The head of the 2 ← 0 band of ¹¹B¹³C

For the ⁴Σ⁻ state of ¹¹B¹³C, with electron spin ignored, let ρ = r/(1.483 Å) > 0 be the scaled bond length and z = 1 − 1/ρ. At rotational quantum number J, in cm⁻¹,

H_J = 1.286(−d²/dρ² + J(J + 1)/ρ²) + V, V = 267700z² − 248000z³ − 333000z⁴ + 5000z⁵ + 2500000z⁶.

The constant B = 1.286 belongs to the reduced mass 5.9618 u. V was fitted to B3LYP/def2-TZVPP energies from 1.25 to 1.94 Å (rms error 5 cm⁻¹ about its unrounded minimum) and made to keep a single well outside that range; the rounded numbers define H_J.

Its eigenvalues are E(v, J), v = 0, 1, …. The R branch has lines R(J) = E(2, J + 1) − E(0, J). Find a J at which they stop rising and turn back, and prove it. All claims are about this model, not about experiment.

Bounds, including derived ones, are rounded outwards (lower ones down, upper ones up). Widths come from the rounded bounds, not all of which are printed.

An uncertified grid solution has rotational constants B₀ = 1.27781 and B₂ = 1.24467. With m = J + 1 the lines are then near 2276.21 + 2.52248m − 0.03314m², highest at J ≈ 37.1. The centrifugal term −4Dm³, with D = 1.286²/267700 = 6.18×10⁻⁶, moves this to 35.6, and the grid's own lines peak at J = 35. A proof needs opposite signs for

R(35) − R(34) = E(2, 36) − E(2, 35) − E(0, 35) + E(0, 34),
R(36) − R(35) = E(2, 37) − E(2, 36) − E(0, 36) + E(0, 35).

Upper bounds alone decide neither. Sharp lower bounds up to v = 2 need a rough one on v = 3. Sturm's theorem gives V ≥ 176800z² on z < 1. This Kratzer potential has the exact levels 176800·(1 − g/n²), with g = 176800/1.286 = 137480.560 and n = v + ½ + √(g + (J + ½)²). Hence E(3, 34) ≥ 4766 (n = 375.885298), E(3, 35) ≥ 4852 (n = 375.979274), E(3, 36) ≥ 4940 (n = 376.075912) and E(3, 37) ≥ 5031 (n = 376.175207).

At J = 36, the 3 functions ρ^(445 + k) exp(−437ρ), k = 0, 1, 2, have Ritz values θ = 2274.80, 3403.06, 4508.05, rounded up. The residuals (H − θᵢ)φᵢ of the Ritz vectors have the Gram matrix

G ≈ [574.48, −253.03, 33.810; −253.03, 2235.6, −838.54; 33.810, −838.54, 5224.0].

The distances to 4940 are d = 2665.2, 1536.9, 431.95. Lehmann's lower bounds are the eigenvalues of the matrix form of Temple's formula,

θᵢδᵢⱼ − Gᵢⱼ/√(dᵢdⱼ) ≈ [2274.58, 0.13, −0.03; 0.13, 3401.60, 1.03; −0.03, 1.03, 4495.95],

namely E(0, 36) ≥ 2274.57, E(1, 36) ≥ 3401.59 and E(2, 36) ≥ 4495.95.

The table's first two rows take their upper bounds from ρ^445 to ρ^447, times exp(−437ρ), and each later row adds one power at either end. Widths of enclosures are relative to 2B = 2.572, the spacing of lines near the band's origin. Bounds that are not printed are kept to 6 decimals. Lehmann's times leave out optimizing the Kratzer potential and the exponents.

lower bounds | width of E(0, 36) | width of E(2, 36) | R(35) − R(34) | R(36) − R(35) | time
Kratzer | 4240% | 18800% | [−594, 595] | [−593, 594] | 200 ms
Lehmann, 3 functions | 8.9% | 470% | [−13, 13] | [−13, 13] | 30 ms
Lehmann, 5 functions | 0.0085% | 447% | [−12, 12] | [−12, 12] | 30 ms
Lehmann, 7 functions | 0.00019% | 0.93% | [0.028, 0.078] | [−0.045, 0.003] | 40 ms
Lehmann, 9 functions | 3.9×10⁻⁵% | 0.099% | [0.0499, 0.0548] | [−0.0240, −0.0186] | 40 ms
Lehmann, 11 functions | 3.9×10⁻⁵% | 0.0010% | [0.052457, 0.052509] | [−0.021203, −0.021148] | 40 ms

Both signs are first decided with 9 functions. The last row gives

J | E(0, J) | E(2, J + 1) | R(J)
34 | [2095.399548, 2095.399549] | [4418.039934, 4418.039958] | [2322.640385, 2322.640410]
35 | [2183.782454, 2183.782455] | [4506.475322, 4506.475348] | [2322.692867, 2322.692894]
36 | [2274.627122, 2274.627123] | [4597.298814, 4597.298841] | [2322.671691, 2322.671719]

So the R branch of ¹¹B¹³C turns back at J = 35, about 46.5 cm⁻¹ above the band's origin. The rigid estimate 37.1 is 2 lines too late, and the corrected one, 35.6, is 1 line too late.

Gaps and ratios use the printed bounds unless stated. Intermediate decimals and uncertified values are each rounded from full precision, but the formula for the lines and both estimates of J use the printed constants.